Casimir bounds for a Heisenberg magnet on the infinite dice lattice

Site i has spin sᵢ and spin vector Sᵢ (ħ = 1), for which its name also stands. Letters name the sites of a cell, subscripts give the cell's coordinates, and H is the sum of h over all translations. Enclose the ground-state energy per cell, e₀, for
  (a) h = a₀₀·b₀₀ + a₁₀·b₀₀ + a₀₁·b₀₀ + 2a₁₀·c₀₀ + 2a₀₁·c₀₀ + 2a₁₁·c₀₀, with spin 1 on sites a and b; 1/2 on site c
  (b) h = 2a₀₀·b₀₀ + 2a₁₀·b₀₀ + 2a₀₁·b₀₀ + 3a₁₀·c₀₀ + 3a₀₁·c₀₀ + 3a₁₁·c₀₀, with spin 1 on sites a and c; 1/2 on site b
  (c) h = a₀₀·b₀₀ + a₁₀·b₀₀ + a₀₁·b₀₀ + a₁₀·c₀₀ + a₀₁·c₀₀ + a₁₁·c₀₀, with spin 1/2 on site a; 1 on sites b and c

Bounds are rounded outwards (lower ones down, upper ones up). Percentages come from the rounded numbers as printed.

(a) Giving each term its own lowest eigenvalue, e₀ ≥ −12. Larger blocks can do better, and the addition of angular momenta solves some of them. Translates of a term count as the same term.

If the spins of two groups of sites add up to p ≥ q, the scalar product of their spin vectors is at least −q(p + 1). Allowing stars (a site with some of its neighbours), write h as the sum of the left sides in
  a₁₁·(c₀₀ + b₁₀ + c₁₀ + b₀₁ + c₀₁ + b₁₁) ≥ −1·(11/2) = −11/2
  c₀₀·(a₁₀ + a₀₁ + a₁₁) ≥ −(1/2)·4 = −2
The shared terms add up: 1 + 1 = 2 for a₁₁·c₀₀, a₀₁·c₀₀, a₁₀·c₀₀. So e₀ ≥ −15/2 = −7.5. Allowing bipartite blocks (two groups with every bond between them) gains nothing.

For an upper bound, take the state, repeated in every cell, with
  a₀₀ᶻ = −1, b₀₀ᶻ = 1, c₀₀ᶻ = 1/2
A bond between separate factors of the state gives ⟨Sᵢᶻ⟩⟨Sⱼᶻ⟩. This gives ⟨h⟩ = −1 − 1 − 1 + 2·(1/2)·(−1) + 2·(1/2)·(−1) + 2·(1/2)·(−1) = −6.

Hence −7.5 ≤ e₀ ≤ −6, a gap of 25% of the trial energy's depth below the spectrum's mean (at 0).

(b) Term by term, e₀ ≥ −24.

Allowing stars, write h as the sum of the left sides in
  a₁₁·(c₀₀ + c₁₀ + c₀₁) ≥ −1·4 = −4
  2a₁₁·(c₀₀ + b₁₀ + c₁₀ + b₀₁ + c₀₁ + b₁₁) ≥ −2·1·(11/2) = −11
Here 1 + 2 = 3 for a₁₁·c₀₀, a₀₁·c₀₀, a₁₀·c₀₀. So e₀ ≥ −15. Allowing bipartite blocks gains nothing.

For an upper bound, take the state, repeated in every cell, with
  a₀₀ᶻ = −1, b₀₀ᶻ = 1/2, c₀₀ᶻ = 1
This gives ⟨h⟩ = 2·(−1)·(1/2) + 2·(1/2)·(−1) + 2·(1/2)·(−1) + 3·(−1) + 3·(−1) + 3·(−1) = −12.

Hence −15 ≤ e₀ ≤ −12, a gap of 25% of the trial energy's depth below the spectrum's mean (at 0).

(c) Term by term, e₀ ≥ −6.

Allowing stars, write h as the sum of the left sides in
  a₁₁·(c₀₀ + b₁₀ + c₁₀ + b₀₁ + c₀₁ + b₁₁) ≥ −(1/2)·7 = −7/2
So e₀ ≥ −7/2 = −3.5. Allowing bipartite blocks gains nothing.

For an upper bound, take the state, repeated under the translations (x, y) with x + y even, with
  c₁₁ + b₁₂ + c₁₂ + b₂₂ (spin 4) and a₂₂ coupled to spin 7/2 up, with scalar product −5/2 and ⟨c₁₁ᶻ⟩ = ⟨b₁₂ᶻ⟩ = ⟨c₁₂ᶻ⟩ = ⟨b₂₂ᶻ⟩ = 35/36, ⟨a₂₂ᶻ⟩ = −7/18
  a₁₀ᶻ = −1/2
In a group of sites at its largest spin p, Sᵢ acts as sᵢ/p times the group's spin, and an inner bond gives sᵢsⱼ. The moments follow from a rule: if spins p and q are coupled to total spin S with Sᶻ = S, the first has the mean z component [S(S+1) + p(p+1) − q(q+1)]/(2S + 2). Two cells give e₀ ≤ [−5/8 + (35/36)·(−1/2) + (35/36)·(−1/2) + (35/36)·(−1/2) + (35/36)·(−1/2) − 5/8 + (−1/2)·(35/36) − 5/8 + (35/36)·(−7/18) − 5/8 + (35/36)·(−7/18) + (35/36)·(−1/2)]/2 = −250/81 ≤ −3.0864.

Hence −3.5 ≤ e₀ ≤ −3.0864, a gap of 13% of the trial energy's depth below the spectrum's mean (at 0).